A two-dimensional donor in a half disc: Temple and Lehmann bounds

In effective atomic units, H = −½∇² − 1/r acts in the 2D continuum region r < 5, 0 < φ < π, with ψ = 0 at r = 5 and ψ = 0 on the flat part of the boundary. Enclose E, the second level with the angular factor sin φ. Levels are counted within that sector.

Bounds, including intermediate ones, are rounded outwards (lower ones down, upper ones up). Gaps and percentages come from the printed numbers.

If E < ρ ≤ E₃, the third level, then (H − E)(H − ρ) ≥ 0. That gives Temple's E ≥ ⟨H⟩ − variance/(ρ − ⟨H⟩) whenever ⟨H⟩ < ρ. Removing the wall at r = 5 lowers every level, to the Coulomb level n = 1 + 5/2 = 7/2, so E₃ ≥ −1²/(2·3.5²) ≥ −0.04082. A share 0.33 of the kinetic energy holds −1/r above its level n = 3/2, −(2/9)/0.33. The other 0.67 sees the empty cavity, whose third level exceeds 2.069, so E₃ ≥ 0.67·2.069 − (2/9)/0.33 ≥ 0.7128. The tangent 1/r ≤ (3/8)/r² + 2/3 turns the empty cavity's Bessel order 1 into 1/2. That function's third positive zero exceeds 9.424, so E₃ ≥ 9.424²/50 − 2/3 ≥ 1.109. Rounding down, take ρ = 1.1.

The angular factor is an eigenfunction of the angular Laplacian with eigenvalue −1. Put r = 5x and write the radial function as r f(x). On 0 < x < 1,
  Hf = [−x f″ − 3f′ − 10f]/(50x).
The measure is x³ dx, and f needs f(1) = 0. The first three basis functions are
  f₁ = 1 − x,  Hf₁ = −(7/50)/x + 1/5
  f₂ = x − x²,  Hf₂ = −(3/50)/x − 1/25 + (1/5)x
  f₃ = x² − x³,  Hf₃ = −4/25 + (1/10)x + (1/5)x²
i, j | ⟨fᵢ, fⱼ⟩ | ⟨fᵢ, Hfⱼ⟩ | ⟨Hfᵢ, Hfⱼ⟩
1, 1 | 1/60 | −1/600 | 17/15000
1, 2 | 1/105 | −1/3000 | 2/1875
2, 2 | 1/168 | 3/7000 | 19/15000
1, 3 | 1/168 | 1/10500 | 31/30000
2, 3 | 1/252 | 13/21000 | 99/70000
3, 3 | 1/360 | 19/25200 | 3/1750

The 2×2 secular equation 3750ε² − 1575ε − 364 = 0 has roots −0.16572 and 0.58573 (rounded up), so E ≤ 0.58573. Lehmann's vector, which maximizes the Temple bound, is near
  f = f₂ = x − x²,
  Hf = −(3/50)/x − 1/25 + (1/5)x,
with ⟨H⟩ = 9/125 ≈ 0.072 and variance 0.2076. Subtracting 0.2076/1.028 ≈ 0.202 gives E ≥ −0.130.
The 3×3 secular equation 6250ε³ − 13250ε² + 2535ε + 894 = 0 has roots −0.17642, 0.43573 and 1.8608 (rounded up), so E ≤ 0.43573. Lehmann's vector is near
  f = 12f₁ − 35f₂ + 20f₃ = 12 − 47x + 55x² − 20x³,
  Hf = (21/50)/x + 3/5 − 5x + 4x²,
with ⟨H⟩ = 115/263 ≈ 0.43726 and variance 0.006003. Subtracting 0.006003/0.6627 ≈ 0.00906 gives E ≥ 0.42820.

More polynomials close the gap, which is given relative to Δ = E₃ − E ≈ 1.02:
functions | Ritz upper | Temple with Ritz's vector | Lehmann lower | gap/Δ | seconds
2 | 0.59 | −0.37 | −0.13 | 0.71 | 0.003
3 | 0.4358 | 0.4235 | 0.4284 | 0.0073 | 0.004
4 | 0.4357 | 0.4217 | 0.4294 | 0.0062 | 0.004
5 | 0.434737 | 0.434565 | 0.434681 | 5.5e-5 | 0.004
7 | 0.43473187 | 0.43473137 | 0.43473168 | 1.9e-7 | 0.009
9 | 0.43473185715 | 0.43473185684 | 0.43473185704 | 1.1e-10 | 0.01

The lower bound that each floor gives, with three functions (the last is min Hψ/ψ for a polynomial with two nodes):
floor | ρ | Lehmann
free atom | −0.04082 | no bound
shared kinetic energy | 0.7128 | 0.41701
inverse-square tangent | 1.109 | 0.42857
local energy | 1.45 | 0.43137
At ρ = 1.1, raising the lower bound from 0.4284 to 0.43473185704 closes 86% of the 3-function gap.

Local-energy bounds on the same level as the outer wall moves:
outer wall's r | lower | upper
3.5 | 1.2325 | 1.2326
4.5 | 0.6066 | 0.6067
5 | 0.4347 | 0.4348
6.5 | 0.1564 | 0.1565